Ring puckering of 2-oxetanone

Let x measure the puckering of the four-membered ring in 2-oxetanone (SMILES O=C1CCO1), as mass-weighted distance from planarity along a relaxed path, in units of 1.2 √u Å. In cm⁻¹, on the whole line,

H = −11.7 d²/dx² + V, V = 735x² + 47x⁴.

V was fitted to MP2/def2-TZVP energies for |x| ≤ 1.4 (rms error under 0.5 cm⁻¹); the rounded numbers define H. Bound the lowest even and odd levels, E₀ and E₁, and their difference δ. All claims are about this model, not about experiment.

Bounds, including derived ones and any figure marked "at most", are rounded outwards (lower ones down, upper ones up). Widths, ratios and the percentage come from the printed numbers.

V has a single minimum, at x = 0, with harmonic quantum 185.5. A tangent to V as a function of x² is an oscillator that lies under it:

V ≈ −0.1692 + 740.64x² + 47(x² − 0.06)².

Dropping the last term gives E₀ ≥ 92.919, from −0.1692 + √(11.7·740.64). That falls short of the best upper bound below by 0.39% of the zero-point energy, 93.29. The tangent at x² = 0.2 gives E₁ ≥ 279.855, from −1.8800 + 3√(11.7·753.8).

Bazley and Fox keep part of what was dropped: R² ≥ RPR for any projector P. For that take

V = −18.6543 + 794.22x² + 47(x² − 0.63)².

Its oscillator has states |n⟩ at −18.6543 + 96.3970(2n + 1), and R = x² − 0.63 has ⟨n|R|n⟩ = 0.06069(2n + 1) − 0.63 and ⟨n + 2|R|n⟩ = 0.06069√((n + 1)(n + 2)). The rest of V is 47R². With P on the first N states of a given parity, only finitely many levels move. For N = 1, R|0⟩ = −0.5693|0⟩ + 0.08582|2⟩, so the even block is

[92.976, −2.296; −2.296, 463.677],

with lowest eigenvalue at least 92.961; the first unmoved even level is 848.9. The smaller of the two bounds E₀, and is already above the tangent bound. Upper ends in the table are Ritz values in the same N + 1 states.

N | E₀ | E₁ | δ | width/final δ | time
1 | [92.96, 93.29] | [279.9, 281.0] | [186.6, 188.1] | 0.0080 | 7 ms
2 | [93.28671, 93.28694] | [280.94611, 280.94663] | [187.65917, 187.65992] | 4.0×10⁻⁶ | 9 ms
3 | [93.2869253, 93.2869315] | [280.946582, 280.946627] | [187.65965, 187.65971] | 3.2×10⁻⁷ | 9 ms
4 | [93.2869313607, 93.2869313658] | [280.946626615, 280.946626628] | [187.65969, 187.65970] | 5.3×10⁻⁸ | 10 ms

The two brackets separate at N = 1. At N = 2 the lower bound on E₀ is off by at most 0.00023 and the upper one by at most 8.7×10⁻⁶. The last row also gives E₂ in [470.74388, 470.74407] and E₃ in [662.61350, 662.61403]. So the fundamental of 2-oxetanone is 1.012 times the harmonic one, and the next spacing, in [189.79725, 189.79745], is provably larger than δ.

With the same V and other masses, and R chosen afresh for each:

change | kinetic coefficient | N | E₀ | δ | lower end/187.65969
D for H throughout | 8.93 | 4 | [81.4388, 81.4389] | [163.70, 163.71] | 0.872
T for H throughout | 7.51 | 4 | [74.6518, 74.6519] | [150.00, 150.01] | 0.799

Gaps and ratios use the printed bounds unless stated. Intermediate decimals and uncertified values are each rounded from full precision. The final bounds are the row N = 4, and the worked block is the row N = 1.